Sharing the kinetic energy among the terms of a Coulomb-plus-square-root potential for bottom–charm mesons

In the continuum in three dimensions, H = −0.4∇² + V(r), in GeV and GeV⁻¹, for a reduced mass of 1.25, with V(r) = −0.2/r + 0.7√r. Bound the lowest level E for ℓ = 0, ℓ = 1 and ℓ = 3 by splitting H into two one-term problems. Errors, in brackets, are relative to the kinetic energy.

Bounds are rounded outwards (lower ones down, upper ones up), and the scaled levels ε are rounded down. Errors come from the printed numbers.

Give each term a share x of T = −0.4∇². The lowest level of a sum is at least the sum of the lowest levels, which by scaling are 0.1ε/x for −0.2/r and 0.4·1.75^(4/5) x^(1/5) ε for 0.7√r. Each ε is the level for coefficients of unit size. It depends on λ, where the centrifugal term is (λ² − ¼)/r². For −1/r, ε = −1/(1 + 2λ)². Validated node counts bound ε from below in the other cases. The best shares make ⟨T⟩ equal in the pieces' own ground states. Next, λ²/r² can have its own shares y, so that a piece's kinetic part is proportional to x(−d²/dr² − 1/(4r²)) + yλ²/r², and its own λ is λ√(y/x). The best y make the pieces agree on ⟨1/r²⟩ too. Moments are uncertified, as is a piece's slack, which is its energy in the true state minus its lowest level. Errors are measured from the middle of the true level's interval.

For ℓ = 0, λ = 0.5, and the true level has 0.990661 < E < 0.990662, ⟨T⟩ ≈ 0.299 and ⟨1/r²⟩ ≈ 1.23. With ε = −0.25 and 1.83339, equal shares give −0.0500 + 0.9989, or E ≥ 0.948 (14%), and ⟨T⟩ ≈ 0.100 and 0.400. Shares 0.288 and 0.712 give −0.08681 + 1.07211, or E ≥ 0.9853 (1.8%), with ⟨T⟩ ≈ 0.301 and 0.301, and ⟨1/r²⟩ ≈ 1.51 and 1.15. With both kinds of share:
term | x | y | own λ | ε | level | ⟨1/r²⟩ | share of slack
−0.2/r | 0.2 | 0.403 | 0.70975 | −0.170823 | −0.085412 | 1.24 | 78%
0.7√r | 0.8 | 0.597 | 0.43193 | 1.79482 | 1.074309 | 1.25 | 22%
This sums to E ≥ 0.9888 (0.62%), so y removes 65% of the error. The radial function exp(−½(r/b)²) has ⟨H⟩ ≈ 0.6/b² − 0.225676/b + 0.725936√b. At b = 1.42 that is 0.2976 − 0.1589 + 0.8651, so E ≤ 1.004 (4.5%). The radial function exp(−½(r/b)^1.4) has ⟨H⟩ ≈ 0.2864525/b² − 0.165766/b + 0.870417√b. At b = 0.977 that is 0.300098 − 0.169668 + 0.860349, so E ≤ 0.99078 (0.040%).

For ℓ = 1, λ = 1.5, and the true level has 1.3542738 < E < 1.3542739, ⟨T⟩ ≈ 0.324 and ⟨1/r²⟩ ≈ 0.238. With ε = −0.0625 and 2.30049, equal shares give −0.0125 + 1.2534, or E ≥ 1.240 (35%), and ⟨T⟩ ≈ 0.0250 and 0.501. Shares 0.139 and 0.861 give −0.04496 + 1.39737, or E ≥ 1.3524 (0.58%), with ⟨T⟩ ≈ 0.323 and 0.325, and ⟨1/r²⟩ ≈ 0.270 and 0.235. With both kinds of share:
term | x | y | own λ | ε | level | ⟨1/r²⟩
−0.2/r | 0.073 | 0.169 | 2.2823 | −0.0322948 | −0.044239 | 0.239
0.7√r | 0.927 | 0.831 | 1.4202 | 2.26829 | 1.398315 | 0.239
This sums to E ≥ 1.35407 (0.063%), so y removes 89% of the error. The radial function r exp(−½(r/b)^1.5) has ⟨H⟩ ≈ 0.4859334/b² − 0.1083146/b + 1.0109362√b. At b = 1.22 that is 0.3264804 − 0.0887825 + 1.1166155, so E ≤ 1.354314 (0.012%).

For ℓ = 3, λ = 3.5, and the true level has 1.8010038 < E < 1.8010039, ⟨T⟩ ≈ 0.389 and ⟨1/r²⟩ ≈ 0.0650. With ε = −0.015625 and 2.95445, equal shares give −0.0031 + 1.6098, or E ≥ 1.606 (50%), and ⟨T⟩ ≈ 0.00625 and 0.644. Shares 0.0633 and 0.9367 give −0.024684 + 1.825102, or E ≥ 1.80041 (0.15%), with ⟨T⟩ ≈ 0.390 and 0.390, and ⟨1/r²⟩ ≈ 0.0696 and 0.0648. With both kinds of share:
term | x | y | own λ | ε | level | ⟨1/r²⟩
−0.2/r | 0.029 | 0.0702 | 5.4455 | −0.00707235 | −0.0243874 | 0.0649
0.7√r | 0.971 | 0.9298 | 3.4249 | 2.9337 | 1.8253661 | 0.0650
This sums to E ≥ 1.800978 (0.0066%), so y removes 96% of the error. The radial function r³ exp(−½(r/b)^1.6) has ⟨H⟩ ≈ 0.91982968/b² − 0.0748605/b + 1.17797245√b. At b = 1.54 that is 0.3878519 − 0.0486107 + 1.4618254, so E ≤ 1.801067 (0.016%).